Ground-state bootstrap of two coupled Kerr oscillators with one-photon driving

Bosonic modes a and b have, with no cut-off on the number of quanta,
  H = a†²a² + a†a + b†²b² + 2(b† + b) − 0.5(a†²b + b†a²).
Bound its lowest eigenvalue E₀ on both sides.

Bounds, including derived ones, are rounded outwards (lower ones down, upper ones up). Widths and growth factors come from the printed numbers, and keep two significant digits.

Means are taken in a ground state, averaged over a → −a and complex conjugation, so they are real. The equations of motion are
  [a, H] = 2a†a² − a†b + a
  [b, H] = 2b†b² − 0.5a² + 2
Stationarity, ⟨[O, H]⟩ = 0, gives
  O = b: 2⟨b†b²⟩ − 0.5⟨a²⟩ + 2 = 0
  O = a²: 4⟨a†a³⟩ − 2⟨a†ab⟩ + 4⟨a²⟩ − ⟨b⟩ = 0
  O = b²: 4⟨b†b³⟩ − ⟨a²b⟩ + 2⟨b²⟩ + 4⟨b⟩ = 0
  O = b†a²: 4⟨a†b†a³⟩ − 2⟨b†²a²b⟩ + 0.5⟨a†²a²⟩ − 2⟨a†b†ab⟩ + 4⟨b†a²⟩ − 2⟨a²⟩ − ⟨b†b⟩ = 0
No operator lowers the ground energy, so ⟨O†[H, O]⟩ ≥ 0:
  O = a: −2⟨a†²a²⟩ + ⟨b†a²⟩ − ⟨a†a⟩ ≥ 0
  O = a†: 2⟨a†²a²⟩ − ⟨b†a²⟩ + 5⟨a†a⟩ + 1 ≥ 0
  O = b: −2⟨b†²b²⟩ + 0.5⟨b†a²⟩ − 2⟨b⟩ ≥ 0
  O = b†: 2⟨b†²b²⟩ − 0.5⟨b†a²⟩ + 4⟨b†b⟩ + 2⟨b⟩ ≥ 0
  O = a†a: 2⟨b†a²⟩ ≥ 0
  O = a†b: 2⟨a†²b†a²b⟩ − 2⟨a†b†²ab²⟩ + 0.5⟨a†b†a³⟩ − ⟨b†²a²b⟩ + 5⟨a†b†ab⟩ − 2⟨b†²b²⟩ + 0.5⟨b†a²⟩ − 2⟨a†ab⟩ + ⟨b†b⟩ − 2⟨b⟩ ≥ 0

For a short certificate, H equals −3.49 + Σ v†Gv, where the positive pivots of G's Gaussian elimination show that it is a sum of squares:
  v = (b², a², b†b, b, b†, 1), G = [0.3818, 0, 0, 0.5552, 0, 0.2751; 0, 1, 0, −0.5, 0, −0.2473; 0, 0, 0.6182, −0.7768, 0.2216, −1.373; 0.5552, −0.5, −0.7768, 2.04686, −0.2751, 2.265; 0, 0, 0.2216, −0.2751, 0.08094, −0.4866; 0.2751, −0.2473, −1.373, 2.265, −0.4866, 3.34299], pivots ≈ 0.38, 1.0, 0.62, 0.013, 6.7×10⁻⁴, 0.011
    v†Gv = a†²a² + b†²b² − 0.5(a†²b + b†a²) − 0.2473(a†² + a²) + 2(b† + b) + 3.42393
  v = (a, a†), G = [0.93393, 0.2473; 0.2473, 0.06607], pivots ≈ 0.93, 5.9×10⁻⁴
    v†Gv = 0.2473(a†² + a²) + a†a + 0.06607
So E₀ ≥ −3.49.

By themselves, squares O†O with O above degree 2 add nothing, since their leading terms can't cancel. They count in the rows that impose both ⟨O†O⟩ ≥ 0 and ⟨O†[H, O]⟩ ≥ 0. The table has the least and greatest ⟨H⟩ that the constraints allow, for all O up to a degree, from exactly checked semidefinite duals. The width between them is relative to 0.448, the best upper bound's gain over the best coherent state, whose energy is about −3.

constraints | free moments | lower | upper | width | seconds
squares only | 21 | −3.4522 | none | — | 0.03
both, degree 2 | 31 | −3.4522 | −3.335 | 0.26 | 0.07
both, degree 3 | 69 | −3.4478808 | −3.447821 | 1.3×10⁻⁴ | 0.4
both, degree 4 | 127 | −3.447875801 | −3.447875800 | 2.2×10⁻⁹ | 5

A trial state with 30 oscillator states a mode gives E₀ ≤ −3.447875800. With constraints left out at degree 3, each bound's distance from the opposite end of the best interval, [−3.447875801, −3.447875800], grows by the factor in brackets:

restriction | lower | upper
O above degree 2 only annihilates | −3.4511 (×640) | −3.423 (×450)
O above degree 2 has at most one creation operator | −3.44815 (×55) | −3.429 (×340)
no O above degree 2 mixes modes | −3.44845 (×110) | −3.4467 (×21)
⟨O†[H, O]⟩ ≥ 0 only to degree 2, stationarity kept | −3.447917 (×8.2) | −3.430 (×330)
⟨O†O⟩ only to degree 2 | −3.4512 (×660) | −3.4431 (×87)

With ⟨H⟩ at most the trial state's energy, the constraints bound other means, beside uncertified values.

mean of | certified at degree 3 | an optimum with squares only
a†a | [0.07489, 0.07493] | 0.079
b†b | [1.24425, 1.24427] | 1.25
a†²a² | [0.07820, 0.07822] | 0.084
a†² + a² | [−0.55057, −0.55051] | −0.57
a†b†ab | [0.07382, 0.07387] | 0.083

The best coherent state, rounded to a = 0 and b = −1, gives E₀ ≤ −3.000. On the Fock states |0, 0⟩, |0, 1⟩, |0, 2⟩, |0, 3⟩, |2, 1⟩,
  H = [0, 2, 0, 0, 0; 2, 0, 2√2, 0, 0; 0, 2√2, 2, 2√3, −1; 0, 0, 2√3, 6, 0; 0, 0, −1, 0, 4],
and the vector (−0.61, 1, −0.73, 0.27, −0.1) gives E₀ ≤ −3.28. The ratio ⟨a†²a²⟩/⟨a†a⟩² is in [13.928, 13.947], so the quanta are bunched. The variance of a + a† is in [0.5992, 0.5994], below the vacuum's 1. The covariance of a†a and b†b is negative, in [−0.01942, −0.01931].